Two-electron density-matrix bounds for HAlSe with Al–Se at 2.5 Å, (10e, 9o)

The model geometry is linear, with these bond lengths in Å: Al–Se 2.12; Al–H 1.57. From there Al–Se is set to 2.5 Å, the pieces moving rigidly. H is the Coulomb Hamiltonian of 10 electrons in the 9 natural orbitals of a ¹A₁ CASSCF/def2-SVP solution, with 19 inner orbitals (10 a₁, 1 a₂, 4 b₁, 4 b₂) kept full. This finite model is defined by its integrals in double precision, and its lower bounds say nothing about the continuum.

Orbitals (C2v labels; main atomic weights):
1 (a₁): mainly s (σ); Se 4s 88%
2 (a₁): σ(Al–H); H 1s 50%, Al 3s 32%
3 (b₁), 4 (b₂): π(Al–Se); Se 4p 84%, Al 3p 16%
5 (a₁): σ(Al–Se); Se 4p 56%, Al 3p 18%
6 (a₁): σ*(Al–Se, Al–H); Al 3s 42%, Se 4p 36%
7 (b₁), 8 (b₂): π*(Al–Se); Al 3p 71%, Se 4p 15%, non-valence 14%
9 (a₁): σ*(Al–Se, Al–H); Al 3p 48%, H 1s 32%

The determinant Φ with occupations |222220000⟩ lies at −2641.9486 hartree. E is H's lowest singlet eigenvalue, in millihartree (mEh) from there, and −E will be called the correlation energy. How closely does each positivity condition bound E, and what does it forbid?

Energy bounds are rounded outwards (lower ones down, upper ones up). The gaps and percentages that follow come from the printed numbers, and are rounded down where marked ≥.

⟨H⟩ is linear in the one- and two-electron density matrices (the moments), so its minimum under conditions that every state obeys is a lower bound, here certified in interval arithmetic. The minimizing moments are called the optimum. With annihilators a, occupations n = a†a and their total N, ⟨B†B⟩ ≥ 0 for any linear combination B of monomials aa (D), a†a† (Q) or a†a (G). For aaa (T1) or a†aa (T2), the three-electron terms cancel in ⟨B†B + BB†⟩ ≥ 0. The moments are spin-invariant, and obey the sum rules ⟨X(N − 10)⟩ = ⟨XS_z⟩ = 0 for X = 1 or a†a. So the 10 electrons form 15 singlet and 30 triplet pairs, and the 8 holes 10 and 18. The 570 distinct moments fill blocks of these sizes.
operators | A₁ | A₂ | B₁ | B₂
D, Q, spin 0 | 21 | 4 | 10 | 10
D, Q, spin 1 | 12 | 4 | 10 | 10
G, spin 0 | 33 | 8 | 20 | 20
G, spin 1 | 33 | 8 | 20 | 20
T1, spin 1/2 | 80 | 40 | 60 | 60
T1, spin 3/2 | 20 | 20 | 22 | 22
T2, spin 1/2 | 245 | 120 | 182 | 182
T2, spin 3/2 | 100 | 60 | 82 | 82

H couples Φ by V = 110 mEh to a function with occupations |221211100⟩ that lies Δ = 673 above it, so those two alone reach about Δ/2 − √(V² + Δ²/4) = −18. Full CI (1,436 ¹A₁ functions) gives a state Ψ with the leading weights |222220000⟩ 0.908, |221211100⟩ 0.014, |222111010⟩ 0.014, |221120110⟩ 0.011, |222202000⟩ 0.010, |220220200⟩ 0.0070 and occupations 1.997, 1.973, 1.953, 1.953, 1.931, 0.071, 0.052, 0.052, 0.019. Ψ proves E ≤ −85.113 and is numerically exact, so a lower bound's gap to that is its own slack. Among cheaper upper bounds, CISD (78 functions) gives −76.7, CISDT (298 functions) gives −79.8 and CISDTQ (751 functions) gives −84.49.

In the ladder, Pauli caps each spin orbital at one electron. An eigenvalue is the least value of a condition's mean square over B with coefficients of norm 1, and the last column has those below −10⁻⁵ of the next two conditions, at each optimum.
conditions | E ≥ | gap | gap over −E | seconds | eigenvalues
D | −6547 | 6461.887 | 7592% | 0.3 | Q −4.0, G −20
D+Pauli | −3769 | 3683.887 | 4328% | 0.3 | Q −1.0, G −6.9
DQ | −503 | 417.887 | 491% | 0.3 | G −1.5, T1 −0.37
DG | −112.3 | 27.187 | 32% | 0.5 | Q −0.088, T1 −0.082
DQG | −96.18 | 11.067 | 13% | 0.6 | T1 −0.012, T2 −0.017
DQG+T1 | −90.53 | 5.417 | 6.4% | 1.4 | T2 −0.0052
DQG+T2 | −85.741 | 0.628 | 0.74% | 8.3 | –
DQG+T1+T2 | −85.741 | 0.628 | 0.74% | 7.4 | –

D alone lets orbital 1 [mainly s (σ)] hold 4.79 electrons, and Pauli closes 43% of the D gap.

The D+Pauli optimum violates Q, for example on orbital 2 [σ(Al–H)]. For B = a†₂↑a†₂↓, B†B = (1−n₂↑)(1−n₂↓) = 1 − n₂↑ − n₂↓ + n₂↑n₂↓ has the mean 0.011 in Ψ, but −0.981 in that optimum. In all, Q closes 89% of the D+Pauli gap. Imposing this inequality alone gives E ≥ −3504, or 8.1% of the gain from Q.

The DQ optimum violates G, for example on orbitals 7, 8 [π*(Al–Se)]. Take B₁ = a†₇↑a₈↓ and B₂ = a†₈↑a₇↓.
rounded mean of | Ψ | DQ
B₁†B₁ = (1−n₇↑)n₈↓ = n₈↓ − n₇↑n₈↓ | 0.021 | 0.008
B₂†B₂ = n₇↓(1−n₈↑) = n₇↓ − n₇↓n₈↑ | 0.021 | 0.008
B₁†B₂ = a†₈↓a₇↑a†₈↑a₇↓ = −a†₈↑a†₈↓a₇↓a₇↑ | −0.004 | −0.239
In the last column the cross term's size exceeds the Cauchy–Schwarz limit √(0.008×0.008) = 0.008. For B = B₁ + B₂, ⟨B†B⟩ = 0.008 + 0.008 − 2×0.239 = −0.462, against 0.034 in Ψ. In all, G closes 97% of the DQ gap. Imposing this 2×2 block alone gives E ≥ −498, or 1.2% of the gain from G. All of G on these 2 orbitals gives E ≥ −496, or 1.7% of that gain.

The DG optimum violates Q, for example on orbitals 3, 4 [π(Al–Se)]. Take B₁ = a†₃↑a†₃↓ and B₂ = a†₄↑a†₄↓.
rounded mean of | Ψ | DG
B₁†B₁ = (1−n₃↑)(1−n₃↓) = 1 − n₃↑ − n₃↓ + n₃↑n₃↓ | 0.009 | 0.002
B₂†B₂ = (1−n₄↑)(1−n₄↓) = 1 − n₄↑ − n₄↓ + n₄↑n₄↓ | 0.009 | 0.002
B₁†B₂ = a₃↓a₃↑a†₄↑a†₄↓ = a†₄↑a†₄↓a₃↓a₃↑ | 0.002 | −0.027
In the last column the cross term's size exceeds the Cauchy–Schwarz limit √(0.002×0.002) = 0.002. For B = B₁ + B₂, ⟨B†B⟩ = 0.002 + 0.002 − 2×0.027 = −0.050, against 0.022 in Ψ. In all, Q closes 59% of the DG gap. Imposing this 2×2 block alone gives E ≥ −111.7, or 3.7% of the gain from Q. All of Q on these 2 orbitals gives E ≥ −111.7, or 3.7% of that gain.

The DQG optimum violates T1, for example on orbitals 3 [π(Al–Se)], 5 [σ(Al–Se)] and 7 [π*(Al–Se)]. Take B₁ = a₇↑a₅↓a₅↑ and B₂ = a₇↑a₃↓a₃↑ (braces are anticommutators).
rounded mean of | Ψ | DQG
{B₁†, B₁} = n₅↑n₅↓n₇↑ + (1−n₅↑)(1−n₅↓)(1−n₇↑) = 1 − n₅↑ − n₅↓ − n₇↑ + n₅↑n₅↓ + n₅↑n₇↑ + n₅↓n₇↑ | 0.0275 | 0.0286
{B₂†, B₂} = n₃↑n₃↓n₇↑ + (1−n₃↑)(1−n₃↓)(1−n₇↑) | 0.0037 | −0.0008
{B₁†, B₂} = [n₇↑ + (1−n₇↑)]a†₅↑a†₅↓a₃↓a₃↑ = a†₅↑a†₅↓a₃↓a₃↑ | 0.0066 | 0.0087
The last column's −0.0008 for B₂ is already impossible, and the cross term makes it worse. For B = B₁ − 3B₂, ⟨B†B + BB†⟩ = 0.0286 − 9×0.0008 − 6×0.0087 = −0.0308, against 0.0212 in Ψ. In all, T1 closes 51% of the DQG gap. Imposing this 2×2 block alone gains next to nothing. All of T1 on these 3 orbitals gains next to nothing.

The DQG optimum violates T2, for example on orbitals 3 [π(Al–Se)], 5 [σ(Al–Se)], 6 [σ*(Al–Se, Al–H)] and 7 [π*(Al–Se)]. Take B₁ = a†₇↓a₇↑a₅↑ and B₂ = a†₆↓a₇↑a₃↑.
rounded mean of | Ψ | DQG
{B₁†, B₁} = n₅↑n₇↑(1−n₇↓) + (1−n₅↑)(1−n₇↑)n₇↓ = n₇↓ + n₅↑n₇↑ − n₅↑n₇↓ − n₇↑n₇↓ | 0.0165 | 0.0124
{B₂†, B₂} = n₃↑(1−n₆↓)n₇↑ + (1−n₃↑)n₆↓(1−n₇↑) | 0.0040 | 0.0008
{B₁†, B₂} = −[n₇↑ + (1−n₇↑)]a†₅↑a†₆↓a₇↓a₃↑ = −a†₅↑a†₆↓a₇↓a₃↑ | −0.0048 | −0.0070
In the last column the cross term's size exceeds the Cauchy–Schwarz limit √(0.0124×0.0008) = 0.0031. For B = B₁ + 2B₂, ⟨B†B + BB†⟩ = 0.0124 + 4×0.0008 − 4×0.0070 = −0.0124, against 0.0133 in Ψ. In all, T2 closes 94% of the DQG gap. Imposing this 2×2 block alone gains next to nothing. All of T2 on these 4 orbitals gives E ≥ −96.09, or 0.9% of the gain from T2.

The DQG+T1 optimum violates T2, for example on orbitals 1 [mainly s (σ)], 3 [π(Al–Se)], 7 [π*(Al–Se)] and 9 [σ*(Al–Se, Al–H)]. Take B₁ = a†₁↓a₉↑a₃↓ and B₂ = a†₁↓a₇↓a₁↑.
rounded mean of | Ψ | DQG+T1
{B₁†, B₁} = (1−n₁↓)n₃↓n₉↑ + n₁↓(1−n₃↓)(1−n₉↑) = n₁↓ − n₁↓n₃↓ − n₁↓n₉↑ + n₃↓n₉↑ | 0.02312 | 0.02669
{B₂†, B₂} = n₁↑(1−n₁↓)n₇↓ + (1−n₁↑)n₁↓(1−n₇↓) | 0.00057 | −0.00003
{B₁†, B₂} = [(1−n₁↓) + n₁↓]a†₃↓a†₉↑a₇↓a₁↑ = a†₃↓a†₉↑a₇↓a₁↑ | −0.00099 | −0.00154
The last column's −0.00003 for B₂ is already impossible, and the cross term makes it worse. For B = B₁ + 11B₂, ⟨B†B + BB†⟩ = 0.02669 − 121×0.00003 − 22×0.00154 = −0.01082, against 0.07031 in Ψ. In all, T2 closes 88% of the DQG+T1 gap. Imposing this 2×2 block alone gains next to nothing. All of T2 on these 4 orbitals gives E ≥ −90.49, or 0.8% of the gain from T2.

The optima's moments, here and above, are uncertified. In this selection, n with no arrow counts both spins, and S is an orbital's spin.
rounded mean of | Ψ | DQG+T1+T2 | DQG+T1 | DQG | DQ
n₁ | 1.997 | 1.997 | 1.995 | 1.994 | 1.883
n₂ | 1.973 | 1.972 | 1.970 | 1.967 | 1.542
n₃, n₄ | 1.953 | 1.951 | 1.945 | 1.941 | 1.509
n₅ | 1.931 | 1.930 | 1.925 | 1.923 | 1.478
n₆ | 0.071 | 0.072 | 0.082 | 0.086 | 0.810
n₇, n₈ | 0.052 | 0.054 | 0.059 | 0.062 | 0.491
n₉ | 0.019 | 0.019 | 0.020 | 0.022 | 0.287
a†₆↑a†₆↓a₅↓a₅↑ | −0.102 | −0.102 | −0.103 | −0.104 | −0.137
a†₇↑a†₇↓a₃↓a₃↑ | −0.086 | −0.088 | −0.092 | −0.096 | −0.315
a†₉↑a†₉↓a₂↓a₂↑ | −0.058 | −0.058 | −0.062 | −0.069 | −0.075
S₅·S₆ | −0.018 | −0.018 | −0.019 | −0.019 | −0.024
S₃·S₇ | −0.018 | −0.018 | −0.019 | −0.017 | −0.063

So −85.741 ≤ E ≤ −85.113. CISD provably holds at least 76.7/96.18 ≥ 79.7% of the correlation energy by DQG, and 76.7/85.741 ≥ 89.4% by DQG+T1+T2.